Barta's bound for the Heisenberg model on an 11-site fragment of the honeycomb lattice

For 11 spins 1/2, H = Σ Sᵢ·Sⱼ over 11 bonds: 1–2, 2–3, 2–4, 3–5, 4–6, 5–7, 6–7, 7–9, 8–10, 9–10, 9–11. Bound the lowest energy E with total Sᶻ = 1/2, and the step from E to the lowest energy with Sᶻ = 3/2.

Bounds are rounded outwards (lower ones down, upper ones up) unless marked “about”. Errors and the step's range come from the printed bounds.

Rotating the sublattice {2,5,6,8,9} by π about z (Marshall) makes every exchange element −1/2, so E ≥ min Hψ/ψ for any ψ > 0 on the 462 configurations with 5 spins down. By Lieb–Mattis the ground state has spin (6 − 5)/2 = 1/2, so E is its energy. If a counts antiparallel bonds, ψ = 1 has Hψ/ψ = 2.75 − a. As a is at most 11 and averages 11×2×5×6/(11×10) = 6, −8.25 ≤ E ≤ −3.250.

Take ψ = tᵃ with t = 1.38. Exchanging an antiparallel bond's spins adds −½t^(the change in a) to the diagonal energy. The worst configuration at each a:
a | configurations | down spins of the worst | Hψ/ψ
11 | 1 | {2,5,6,8,9} | −2.75 − ½(t⁻¹ + 4t⁻² + 5t⁻³ + t⁻⁴) ≥ −5.252
10 | 4 | {2,5,6,10,11} | −2.25 − ½(1 + 4t⁻¹ + 3t⁻² + 2t⁻³) ≥ −5.368
9 | 20 | {2,5,6,8,11} | −1.75 − ½(t² + t + 2t⁻¹ + 3t⁻² + 2t⁻³) ≥ −5.285
8 | 52 | {2,4,5,9,10} | −1.25 − ½(t² + t + 3 + 2t⁻¹ + t⁻²) ≥ −5.380
7 | 98 | {2,4,5,8,11} | −0.75 − ½(2t² + 2t + 1 + t⁻¹ + t⁻²) ≥ −5.160
6 | 114 | {2,3,4,9,10} | −0.25 − ½(4t² + t + 1) ≥ −5.249
5 | 94 | {1,5,6,7,8} | 0.25 − ½(t⁴ + 3t² + t) ≥ −5.110
4 | 52 | {3,5,6,7,8} | 0.75 − ½(t⁴ + t³ + t² + t) ≥ −4.020
3 | 23 | {3,5,7,9,11} | 1.25 − ½(3t³) ≥ −2.693
2 | 4 | {1,8,9,10,11} | 1.75 − ½(t⁴ + t²) ≥ −1.016
So E ≥ −5.380. Raising t worsens the row a = 8, and lowering it a = 10. Numerically, those values of a hold 26% and 15% of the true state's weight.

For comparison, H is the sum of the stars of 1, 2 and 3 bonds around {2,5,6,8,9}, with the minima −(1 + 2)/4, −(2 + 2)/4 and −(3 + 2)/4, so E ≥ −0.75 − 2×1 − 2×1.25 = −5.25.

The eigenvector certifies −4.77879 ≤ E ≤ −4.77878. Barta's and Rayleigh's bounds, each optimized, with parameters counted after symmetry and errors relative to that upper end:
  tᵃ (1 parameter): −5.377 (13%) and −4.484 (6.2%)
  a factor per bond and site (16 parameters): −4.997 (4.6%) and −4.676 (2.2%)
  + pairs at distance 2 (26 parameters, 0.1 s): −4.946 (3.5%) and −4.720 (1.2%)
  + all pairs (38 parameters, 0.1 s): −4.887 (2.3%) and −4.767 (0.25%)
Rayleigh's best t is about 1.629, and at its unrounded value Barta's bound is about −8.1.

With 4 spins down, such functions give [−4.241, −4.1224]. So by them alone the step lies between −4.241 + 4.767 = 0.526 and −4.1224 + 4.887 = 0.7646. That sector's eigenvector certifies [−4.13195, −4.13194], and the two eigenvectors narrow the difference to [0.64683, 0.64685].